Ground state of 10 particles with the Coulomb repulsion 1/r on a ring torus

10 identical classical particles lie on the torus (ρ − 3)² + z² = 1 (ρ is the distance from the z axis). Each of the 45 pairs adds v = 1/r, with r the straight-line distance. Enclose the lowest energy E₀ over all configurations.

Bounds are rounded outwards (lower ones down, upper ones up). Gaps come from the printed bounds.

The tangent in r² at r = 5.96 gives v ≥ 0.25167 − 0.0023618r² (rounded outwards). All points lie in a ball of squared radius 16, so Σ_pairs r² ≤ 1600, and E₀ ≥ 7.54. A regular 10-gon at ρ = 4 has the distances 2.472, 4.702, 6.472, 7.608, 8. Unrounded, they give v = 0.404508, 0.212663, 0.154508, 0.131433, 0.125000, so E₀ ≤ 9.6562.

The best of 600 numerical descents (point group D5d), with its particles grouped by place on the meridian, and with distances and energies from the unrounded positions:
particles | ρ | z | azimuths φ (°) | nearest r | Σv within
5 | 3.908 | 0.42 | 0 72 144 216 288 | 2.557 | 1.761123
5 | 3.908 | −0.42 | 36 108 180 252 324 | 2.557 | 1.761123
Pairs between rows add 6.115128. The total, verified and rounded up, gives E₀ ≤ 9.63738.

Let K(x, x′) = Σ_m K_m(s, s′) cos m(φ − φ′), s being the place on the meridian. If each K_m is a positive semidefinite form in a few functions of s, then Σ_ij K, with i = j included, is a sum of squares. Subtracting it and sharing the one-body terms among the pairs gives E₀ ≥ 45 min [v − 2K(x, x′) + W(x) + W(x′)] with W = −K(x, x)/9. With functions adapted to the trial configuration above, a semidefinite program picks K at sampled positions, and the minimum is then bounded rigorously on small cells that cover all positions. Its dual, the relaxed optimum, is a pair distribution that no configuration need have. The table gives its (uncertified) particle count and mean z in zones cut midway between the rows above, omitting zones with under 0.01 and merging neighbours whose means nearly coincide. Gaps are relative to 10a|v′(a)| = 3.91, with a = 2.56 the median nearest distance.
functions for m = 0, 1, … | relaxed optimum | lower bound | gap | seconds
3 1 1 | 10 at 0.02 | 8.48 | 30% | 6.6
4 2 1 1 1 | 10 at −0.01 | 9.329 | 7.9% | 7.5
4 3 3 2 2 1 1 | 10 at ≈0 | 9.5973 | 1.0% | 7.4
6 5 5 4 3 3 2 1 1 | 5 at 0.42, 5 at −0.42 | 9.63645 | 0.024% | 8.1

A harmonic costs nothing on a thin ring where its own sum vanishes. On the trial's first row of 5, the unrounded angles give Σ_ij cos m(φ − φ′) = 0, 0, 0, 0, 25, 0, 0, 0 for m = 1 to 8. Most of the best kernel's gap of 0.00093 is lost in passing from sampled positions to whole cells.

In all, 9.63645 ≤ E₀ ≤ 9.63738, a gap of 0.024% against the tangent's 54%.